Density-matrix bounds for HSC⁻ as the orbital space grows

The model geometry is Cs, with these bond lengths in Å: C–S 1.57; S–H 1.86. Angle: H–S–C 122°. H(M) is the Coulomb Hamiltonian of 10 electrons in the 5 highest filled orbitals of restricted Hartree–Fock/cc-pVTZ and the first M − 5 of their MP2 natural virtual orbitals, with 7 inner orbitals (6 a′, 1 a″) kept full. This finite model is defined by its integrals in double precision, and its lower bounds say nothing about the continuum.

Orbitals (Cs labels; main atomic weights; outer means beyond the valence shells):
1 (a′): σ(C–S, S–H); S 3p 38%, C 2s 28%, S 3s 26%
2 (a′): mixed; S 3p 56%, C 2p 23%
3 (a″): π(C–S); S 3p 80%, C 2p 19%
4 (a′): mixed; C 2p 49%, C 2s 24%
5 (a′): mixed; H 1s 47%, C 2p 41%
6 (a′): mixed; S 3p 37%, C 2p 37%
7 (a″): π*(C–S); C 2p 72%, S 3p 19%
8 (a′): σ*(C–S); S 3p 30%, C 2p 25%, non-valence 24%
9 (a′): outer S d
10 (a′): outer
11 (a″): outer S d

E(M) is its lowest singlet eigenvalue, in millihartree (mEh) from the Hartree–Fock determinant Φ, at −435.8372 hartree. How tight are the lower bounds at M = 6, 7, 8, 9 and 11, and does a bound for one space hold in the next?

Energy bounds are rounded outwards (lower ones down, upper ones up), and the tabulated MP2, CCSD and CCSD(T) energies towards E. The gaps and percentages that follow come from the printed numbers, and are rounded up where marked ≤.

⟨H⟩ is linear in the one- and two-electron density matrices (the moments), so its minimum under conditions that every state obeys is a lower bound, here certified in interval arithmetic. The minimizing moments are called the optimum. With annihilators a, occupations n = a†a and their total N, ⟨B†B⟩ ≥ 0 for any linear combination B of monomials aa (D), a†a† (Q) or a†a (G). For aaa (T1) or a†aa (T2), the three-electron terms cancel in ⟨B†B + BB†⟩ ≥ 0. The moments are spin-invariant, and obey the sum rules ⟨X(N − 10)⟩ = ⟨XS_z⟩ = 0 for X = 1 or a†a.

The MP2 occupations of orbitals 6 to 11 are 0.076, 0.049, 0.030, 0.015, 0.014, 0.014. Full CI gives the trial states Ψ, which are numerically exact.
M | determinants | totally symmetric singlet functions | distinct moments | E ≤
6 | C(6,5)² = 36 | 16 | 237 | −29.4352
7 | C(7,5)² = 441 | 106 | 365 | −61.165
8 | C(8,5)² = 3,136 | 616 | 616 | −87.919
9 | C(9,5)² = 15,876 | 2,744 | 990 | −102.402
11 | C(11,5)² = 213,444 | 30,744 | 2,041 | −134.1

Lower bounds, each with its gap over the correlation energy −E(M) and its seconds (– was not run):
M | DQ | DQG | DQG+T1 | DQG+T1+T2
6 | −29.4353 (≤ 0.00034%, 0.03) | −29.4353 (≤ 0.00034%, 0.06) | −29.4353 (≤ 0.00034%, 0.1) | −29.4353 (≤ 0.00034%, 0.4)
7 | −188.2 (208%, 0.07) | −64.52 (5.5%, 0.1) | −64.22 (5.0%, 0.2) | −61.499 (0.55%, 1.5)
8 | −521 (493%, 0.1) | −97.33 (11%, 0.2) | −94.52 (7.5%, 0.5) | −88.419 (0.57%, 5.3)
9 | −780 (662%, 0.4) | −124.0 (21%, 0.7) | −113.28 (11%, 1.9) | −103.157 (0.74%, 15)
11 | −1392 (938%, 2.5) | −177.7 (33%, 3.3) | −155.8 (16%, 9.5) | –
At M = 6 there are only two holes, for which Q is exact.

At M = 7 (moments are uncertified), the DQG optimum violates T2, for example on orbitals 3 [π(C–S)], 6 [mixed] and 7 [π*(C–S)]. Take B₁ = a†₆↓a₇↑a₆↑ and B₂ = a†₃↓a₇↑a₃↑ (braces are anticommutators).
rounded mean of | Ψ | DQG
{B₁†, B₁} = n₆↑(1−n₆↓)n₇↑ + (1−n₆↑)n₆↓(1−n₇↑) = n₆↓ − n₆↑n₆↓ + n₆↑n₇↑ − n₆↓n₇↑ | 0.0083 | 0.0057
{B₂†, B₂} = n₃↑(1−n₃↓)n₇↑ + (1−n₃↑)n₃↓(1−n₇↑) | 0.0011 | 0.0015
{B₁†, B₂} = [n₇↑ + (1−n₇↑)]a†₃↓a†₆↑a₆↓a₃↑ = a†₃↓a†₆↑a₆↓a₃↑ | 0.0025 | 0.0047
In the last column the cross term's size exceeds the Cauchy–Schwarz limit √(0.0057×0.0015) = 0.0029. For B = B₁ − B₂, ⟨B†B + BB†⟩ = 0.0057 + 0.0015 − 2×0.0047 = −0.0022, against 0.0044 in Ψ. Alone, this 2×2 block gives E ≥ −64.48, closing 1.2% of the gap.

At M = 8, the DQG optimum violates T1, for example on orbitals 1 [σ(C–S, S–H)], 3 [π(C–S)], 4, 5 [mixed] and 8 [σ*(C–S)]. Take B₁ = a₈↑a₅↑a₃↑, B₂ = a₈↑a₃↑a₁↑ and B₃ = a₈↑a₄↑a₃↑.
rounded mean of | Ψ | DQG
{B₁†, B₁} = n₃↑n₅↑n₈↑ + (1−n₃↑)(1−n₅↑)(1−n₈↑) = 1 − n₃↑ − n₅↑ − n₈↑ + n₃↑n₅↑ + n₃↑n₈↑ + n₅↑n₈↑ | 0.01024 | 0.01079
{B₂†, B₂} = n₁↑n₃↑n₈↑ + (1−n₁↑)(1−n₃↑)(1−n₈↑) | 0.00789 | 0.00692
{B₃†, B₃} = n₃↑n₄↑n₈↑ + (1−n₃↑)(1−n₄↑)(1−n₈↑) | 0.00319 | 0.00182
{B₁†, B₂} = −[n₃↑n₈↑ − (1−n₃↑)(1−n₈↑)]a†₅↑a₁↑ = (1 − n₃↑ − n₈↑)a†₅↑a₁↑ | 0.00077 | 0.00075
{B₁†, B₃} = [n₃↑n₈↑ − (1−n₃↑)(1−n₈↑)]a†₅↑a₄↑ = −(1 − n₃↑ − n₈↑)a†₅↑a₄↑ | −0.00179 | −0.00173
{B₂†, B₃} = −[n₃↑n₈↑ − (1−n₃↑)(1−n₈↑)]a†₁↑a₄↑ = (1 − n₃↑ − n₈↑)a†₁↑a₄↑ | 0.00292 | 0.00354
For B = B₁ − 2B₂ + 4B₃, the last column gives ⟨B†B + BB†⟩ = 0.01079 + 4×0.00692 + 16×0.00182 − 4×0.00075 − 8×0.00173 − 16×0.00354 = −0.00589, against 0.02872 in Ψ. Alone, this 3×3 block gains next to nothing.

At M = 8, the DQG optimum violates T2, for example on orbitals 2 [mixed], 3 [π(C–S)], 5, 6 [mixed] and 7 [π*(C–S)]. Take B₁ = a†₆↓a₇↑a₅↑, B₂ = a†₂↓a₃↑a₂↑ and B₃ = a†₇↓a₇↑a₃↑, with {B₁†, B₂} = 0.
rounded mean of | Ψ | DQG
{B₁†, B₁} = n₅↑(1−n₆↓)n₇↑ + (1−n₅↑)n₆↓(1−n₇↑) = n₆↓ − n₅↑n₆↓ + n₅↑n₇↑ − n₆↓n₇↑ | 0.0496 | 0.0522
{B₂†, B₂} = n₂↑(1−n₂↓)n₃↑ + (1−n₂↑)n₂↓(1−n₃↑) | 0.0051 | 0.0030
{B₃†, B₃} = n₃↑n₇↑(1−n₇↓) + (1−n₃↑)(1−n₇↑)n₇↓ | 0.0013 | 0.0011
{B₁†, B₃} = −[n₇↑ + (1−n₇↑)]a†₅↑a†₇↓a₆↓a₃↑ = −a†₅↑a†₇↓a₆↓a₃↑ | −0.0043 | −0.0083
{B₂†, B₃} = −[n₃↑ + (1−n₃↑)]a†₂↑a†₇↓a₇↑a₂↓ = −a†₂↑a†₇↓a₇↑a₂↓ | −0.0008 | −0.0022
For B = B₁ + 2B₂ + 4B₃, the last column gives ⟨B†B + BB†⟩ = 0.0522 + 4×0.0030 + 16×0.0011 − 8×0.0083 − 16×0.0022 = −0.0198, against 0.0436 in Ψ. Alone, this 3×3 block gains next to nothing.

At M = 9, the DQG optimum violates T1, for example on orbitals 1 [σ(C–S, S–H)], 3 [π(C–S)], 4 [mixed], 7 [π*(C–S)] and 8 [σ*(C–S)]. Take B₁ = a₄↑a₃↑a₁↑ and B₂ = a₈↑a₇↑a₁↑.
rounded mean of | Ψ | DQG
{B₁†, B₁} = n₁↑n₃↑n₄↑ + (1−n₁↑)(1−n₃↑)(1−n₄↑) = 1 − n₁↑ − n₃↑ − n₄↑ + n₁↑n₃↑ + n₁↑n₄↑ + n₃↑n₄↑ | 0.9532 | 0.9526
{B₂†, B₂} = n₁↑n₇↑n₈↑ + (1−n₁↑)(1−n₇↑)(1−n₈↑) | 0.0043 | −0.0007
{B₁†, B₂} = [n₁↑ + (1−n₁↑)]a†₃↑a†₄↑a₈↑a₇↑ = a†₃↑a†₄↑a₈↑a₇↑ | −0.0371 | −0.0388
The last column's −0.0007 for B₂ is already impossible, and the cross term makes it worse. For B = B₁ + 15B₂, ⟨B†B + BB†⟩ = 0.9526 − 225×0.0007 − 30×0.0388 = −0.3689, against 0.8077 in Ψ. Alone, this 2×2 block gains next to nothing.

The best bounds enclose the fall in E at each step. The last two columns name the first trial state that lies below the smaller space's lower bound.
step | at least | at most | undercuts DQG | undercuts DQ
6 → 7 | −29.4353 − (−61.165) = 31.7297 | −29.4352 − (−61.499) = 32.0638 | M = 7 | M = 7
7 → 8 | −61.499 − (−87.919) = 26.42 | −61.165 − (−88.419) = 27.254 | M = 8 | none here
8 → 9 | −88.419 − (−102.402) = 13.983 | −87.919 − (−103.157) = 15.238 | M = 9 | none here
9 → 11 | −103.157 − (−134.1) = 30.943 | −102.402 − (−155.8) = 53.398 | M = 11 | none here
So a bound does not carry over: the best one for M = 6, 7, 8 or 9 is provably false in the next space.

Floating-point approximations, and the side of E(M) on which the bounds put them:
M | MP2 | CCSD | CCSD(T)
6 | −18.7 above | −29.4352 undecided | −29.4352 undecided
7 | −44.4 above | −59.69 above | −60.64 above
8 | −74.5 above | −85.5 above | −87.15 above
9 | −86.9 above | −99.4 above | −101.52 above
11 | −116.4 above | −130.2 above | −133.1 above
With all 66 virtual orbitals, MP2 gives −280.5.